Stability against breakup of charges (−2, +4, +1, −3) of masses (10, 1, 1, 1) in a plane

Four point charges move in a continuous plane, with H = Σ pᵢ²/2mᵢ + Σᵢ<ⱼ qᵢqⱼ/rᵢⱼ and ħ = 1. Particles 1 to 4 have charges −2, +4, +1, −3 and masses 10, 1, 1, 1. E is the bottom of the spectrum, at zero total momentum. Labels such as 12 name groups of particles. Is there a bound state, and by how much?

All bounds are rounded outwards (lower ones down, upper ones up). Percentages come from the printed numbers and, except the first trial function's, are rounded down.

By the HVZ theorem the continuum starts at the lowest breakup into two fragments. A trial energy proves binding only against lower bounds on those. A fragment with no attraction counts as 0, and a pair with attraction −g/r and ν = 1/mᵢ + 1/mⱼ has −2g²/ν. Triples are bounded below by a verified local energy (Barta) or by their pairs. Upper bounds come from Gaussians or from their own breakups. Rounded outwards:
12: g = 8, ν = 1.1, energy [−116.364, −116.363]
13: g = 2, ν = 1.1, energy [−7.273, −7.272]
24: g = 12, ν = 2, energy −144
34: g = 3, ν = 2, energy −9
123: [−116.578, −116.363], not shown to be below its pair 12
124: [−188.989, −187.942], at least 30% below its pair 24
134: [−9.026, −9.000], not shown to be below its pair 34
234: [−144.233, −144.000], not shown to be below its pair 24

The breakups are:
fragments | their charges | energy
124 + 3 | −1, +1 | [−188.989, −187.942]
13 + 24 | −1, +1 | [−151.273, −151.272]
234 + 1 | +2, −2 | [−144.233, −144.000]
12 + 34 | +2, −2 | [−125.364, −125.363]
123 + 4 | +3, −3 | [−116.578, −116.363]
134 + 2 | −4, +4 | [−9.026, −9.000]
14 + 23 | −5, +5 | 0
The lowest is 124 + 3. If the lowest breakup has oppositely charged fragments, their 1/r tail binds them. Here every breakup is of that type. So the system is bound whatever a trial function gives.

A first trial function is exp(−Σ aᵢⱼrᵢⱼ²), with a₁₂ = 62, a₁₃ = 1.1, a₂₄ = 29, a₃₄ = 0.60 and the rest zero. Its kinetic energy is Σaν ≈ (62 × 1.1 + 1.1 × 1.1 + 29 × 2 + 0.60 × 2) ≈ 128.6. Each ⟨1/r⟩ is √(2π/Ω), where Ω is the pair's resistance in a network of conductances aᵢⱼ: Ω₁₂ = 0.01603, Ω₁₃ = 0.5944, Ω₁₄ = 0.04964, Ω₂₃ = 0.5993, Ω₂₄ = 0.03403, Ω₃₄ = 0.6090. The potential energy is −8 × 19.80 − 2 × 3.251 + 6 × 11.25 + 4 × 3.238 − 12 × 13.59 − 3 × 3.212 ≈ −257.2. The total, about −128.6, is 32% short of −188.989.

Sums of such Gaussians, with every aᵢⱼ locally optimized as a random search adds terms, under a growing cap on their widths, give in ball arithmetic the upper bounds U. Margins are relative, and rounded down.
Gaussians | U | margin below −188.989 | below −187.942 (no proof) | seconds
1 | −134.2 | −29.0% | −28.6% | 0.03
3 | −173.5 | −8.20% | −7.69% | 0.09
8 | −187.1 | −1.00% | −0.449% | 0.3
20 | −189.403 | 0.219% | 0.777% | 1.1
60 | −190.080 | 0.577% | 1.13% | 3.2
200 | −190.163 | 0.621% | 1.18% | 13

U first passes −188.989 with 20 Gaussians. The system is bound, by at least 1.17. A separate splitting of H into triples gives E ≥ −195.30, so the binding energy is at most 7.36.

In the last trial state (⟨1/r⟩ is rounded so as to raise the energy, and ⟨r⟩ is uncertified):
pairs | qᵢqⱼ | ⟨1/r⟩ | ⟨r⟩ | ⟨r⟩ of the pair alone
12 | −8 | 25.593 | 0.0813 | 0.0688
13 | −2 | 4.0536 | 0.485 | 0.275
14 | +6 | 12.493 | 0.124 | –
23 | +4 | 3.7185 | 0.493 | –
24 | −12 | 20.448 | 0.101 | 0.0833
34 | −3 | 3.9710 | 0.495 | 0.333